Critical couplings of the tail 1/r³ + 4/r⁵ outside a hard core in two dimensions, from Birman–Schwinger traces

In the continuum in two dimensions, H = −∇² − g v(r) (ħ = 1, mass ½), with v(r) = 1/r³ + 4/r⁵ outside a hard core at r = 1, where the wavefunction vanishes. Bound states with |m| = 1 appear at couplings g₁ < g₂ < …. Bound the first two from the sums Tₙ = Σⱼ gⱼ⁻ⁿ, then repeat for |m| = 2 and for |m| = 3.

Bounds are rounded outwards (lower ones down, upper ones up). Percentages come from the printed numbers.

At zero energy the decaying radial function is f/r, with f″ − f′/r = −g v f and f(∞) = 1. It fits the core when the Jost function D(g) = f(1) vanishes. In f = Σ(−g)ⁿfₙ, with f₀ = 1, the step from v fₙ to fₙ₊₁ turns r^(−p) into r^(2−p)/((p − 2)p). With D = Σ(−g)ⁿdₙ:

v f₀ = 1/r³ + 4/r⁵
f₁ = 1/(3r) + 4/(15r³)
d₁ = 1/3 + 4/15 = 3/5 = 0.6
v f₁ = 1/(3r⁴) + 8/(5r⁶) + 16/(15r⁸)
f₂ = 1/(24r²) + 1/(15r⁴) + 1/(45r⁶)
d₂ = 1/24 + 1/15 + 1/45 = 47/360 ≈ 0.1305556
v f₂ = 1/(24r⁵) + 7/(30r⁷) + 13/(45r⁹) + 4/(45r¹¹)
f₃ = 1/(360r³) + 1/(150r⁵) + 13/(2835r⁷) + 4/(4455r⁹)
d₃ = 1/360 + 1/150 + 13/2835 + 4/4455 = 2069/138600 ≈ 0.01492785
v f₃ = 1/(360r⁶) + 4/(225r⁸) + 443/(14175r¹⁰) + 40/(2079r¹²) + 16/(4455r¹⁴)
f₄ = 1/(8640r⁴) + 1/(2700r⁶) + 443/(1134000r⁸) + 1/(6237r¹⁰) + 2/(93555r¹²)
d₄ = 1/8640 + 1/2700 + 443/1134000 + 1/6237 + 2/93555 = 158441/149688000 ≈ 0.001058475
d₅ ≈ 0.00005122725, d₆ ≈ 1.802468×10⁻⁶

Decimals are shown rounded, and later steps use unrounded values. D is the determinant Π(1 − g/gⱼ) of a positive kernel, so T₁ = d₁, T₂ = d₁T₁ − 2d₂, and so on by Newton's identities:

T₂ = 9/25 − 47/180 = 89/900 ≈ 0.09888889
T₃ = 89/1500 − 47/600 + 2069/46200 = 1489/57750 ≈ 0.02578355
T₄ = 1489/96250 − 4183/324000 + 2069/231000 − 158441/37422000 = 2725237/374220000 ≈ 0.007282446
T₅ ≈ 0.002100532, T₆ ≈ 0.0006096984

Positivity means Tₙ^(−1/n) < g₁ < Tₙ₋₁/Tₙ. By Bonferroni's inequalities, the first zero of D cut off at order n is a lower bound for odd n and an upper one for even n. A validated node count gives 3.434949 < g₁ < 3.434950, and brackets give each printed bound's relative error, from the middle of that interval.

n | Tₙ^(−1/n) | Tₙ₋₁/Tₙ | zero at order n
1 | 1.66 (52%) | none | 1.66 (52%)
2 | 3.17 (7.7%) | 6.07 (77%) | none
3 | 3.384 (1.5%) | 3.84 (12%) | 2.87 (16%)
4 | 3.423 (0.35%) | 3.55 (3.3%) | none
5 | 3.4318 (0.092%) | 3.467 (0.93%) | 3.406 (0.84%)
6 | 3.43410 (0.025%) | 3.446 (0.32%) | 3.4378 (0.083%)

Four traces also define a 2×2 Ritz problem, (T₁ − gT₂)(T₃ − gT₄) = (T₂ − gT₃)², or g² − 32.87048g + 102.7991 = 0. Its roots G₁ ≈ 3.5001 and G₂ ≈ 29.370 give g₁ ≤ 3.501, 1.7 times closer than T₃/T₄, and g₂ ≤ 29.4. Taking G₂⁻⁴ ≈ 1.34×10⁻⁶ out of T₄ raises that trace's bound from 3.42318 to g₁ ≥ 3.42334, which removes 1.4% of its error. Taking G₁⁻² ≈ 0.081628 out of T₂ gives g₂ ≥ 7.6, which is 26% below the node count's g₂ ≈ 10.222.

For |m| = 2, the divisor is (p − 2)(p + 2):
v f₀ = 1/r³ + 4/r⁵
f₁ = 1/(5r) + 4/(21r³)
d₁ = 1/5 + 4/21 = 41/105 ≈ 0.3904762
v f₁ = 1/(5r⁴) + 104/(105r⁶) + 16/(21r⁸)
f₂ = 1/(60r²) + 13/(420r⁴) + 4/(315r⁶)
d₂ = 1/60 + 13/420 + 4/315 = 19/315 ≈ 0.06031746
v f₂ = 1/(60r⁵) + 41/(420r⁷) + 43/(315r⁹) + 16/(315r¹¹)
f₃ = 1/(1260r³) + 41/(18900r⁵) + 43/(24255r⁷) + 16/(36855r⁹)
d₃ = 1/1260 + 41/18900 + 43/24255 + 16/36855 = 73357/14189175 ≈ 0.005169927
v f₃ = 1/(1260r⁶) + 101/(18900r⁸) + 3802/(363825r¹⁰) + 21356/(2837835r¹²) + 64/(36855r¹⁴)
f₄ = 1/(40320r⁴) + 101/(1134000r⁶) + 1901/(17463600r⁸) + 5339/(99324225r¹⁰) + 1/(110565r¹²)
d₄ = 1/40320 + 101/1134000 + 1901/17463600 + 5339/99324225 + 1/110565 ≈ 0.0002855195
T₂ = 1681/11025 − 38/315 = 39/1225 ≈ 0.03183673
T₃ = 533/42875 − 779/33075 + 73357/4729725 = 242171/55180125 ≈ 0.004388736
T₄ ≈ 0.0017136969 − 0.0019203110 + 0.0020187334 − 0.0011420781 ≈ 0.0006700412
Then g² − 58.86856g + 338.0715 = 0, so 6.215 ≤ g₁ ≤ 6.45 and, from T₃, 11.4 ≤ g₂ ≤ 52.5.

For |m| = 3, the divisor is (p − 2)(p + 4):
v f₀ = 1/r³ + 4/r⁵
f₁ = 1/(7r) + 4/(27r³)
d₁ = 1/7 + 4/27 = 55/189 ≈ 0.2910053
v f₁ = 1/(7r⁴) + 136/(189r⁶) + 16/(27r⁸)
f₂ = 1/(112r²) + 17/(945r⁴) + 2/(243r⁶)
d₂ = 1/112 + 17/945 + 2/243 = 4783/136080 ≈ 0.03514844
v f₂ = 1/(112r⁵) + 29/(540r⁷) + 682/(8505r⁹) + 8/(243r¹¹)
f₃ = 1/(3024r³) + 29/(29700r⁵) + 682/(773955r⁷) + 8/(32805r⁹)
d₃ = 1/3024 + 29/29700 + 682/773955 + 8/32805 ≈ 0.002432172
d₄ ≈ 0.0001110105
T₂ = 3025/35721 − 4783/68040 = 20557/1428840 ≈ 0.01438720
T₃ = 226127/54010152 − 52613/5143824 + 44725631/6129723600 ≈ 0.001254884
T₄ ≈ 0.0003651779 − 0.0005056875 + 0.0007077750 − 0.0004440418 ≈ 0.0001232236
Then g² − 89.87261g + 798.4877 = 0, so 9.491 ≤ g₁ ≤ 10.00 and, from T₃, 15.7 ≤ g₂ ≤ 79.9.

In these two cases node counts give g₁ ≈ 6.2554 and 9.5848, and g₂ ≈ 16.035 and 22.195, so g₂/g₁ goes from 2.98 to 2.56 and 2.32. Bargmann's 1/T₁ now falls short of g₁ by 59% and 64%, and T₂^(−1/2) by 10% and 13%. These intervals don't order the second |m| = 1 level and the first |m| = 3 level, which the node count puts at g ≈ 10.222 and 9.5848.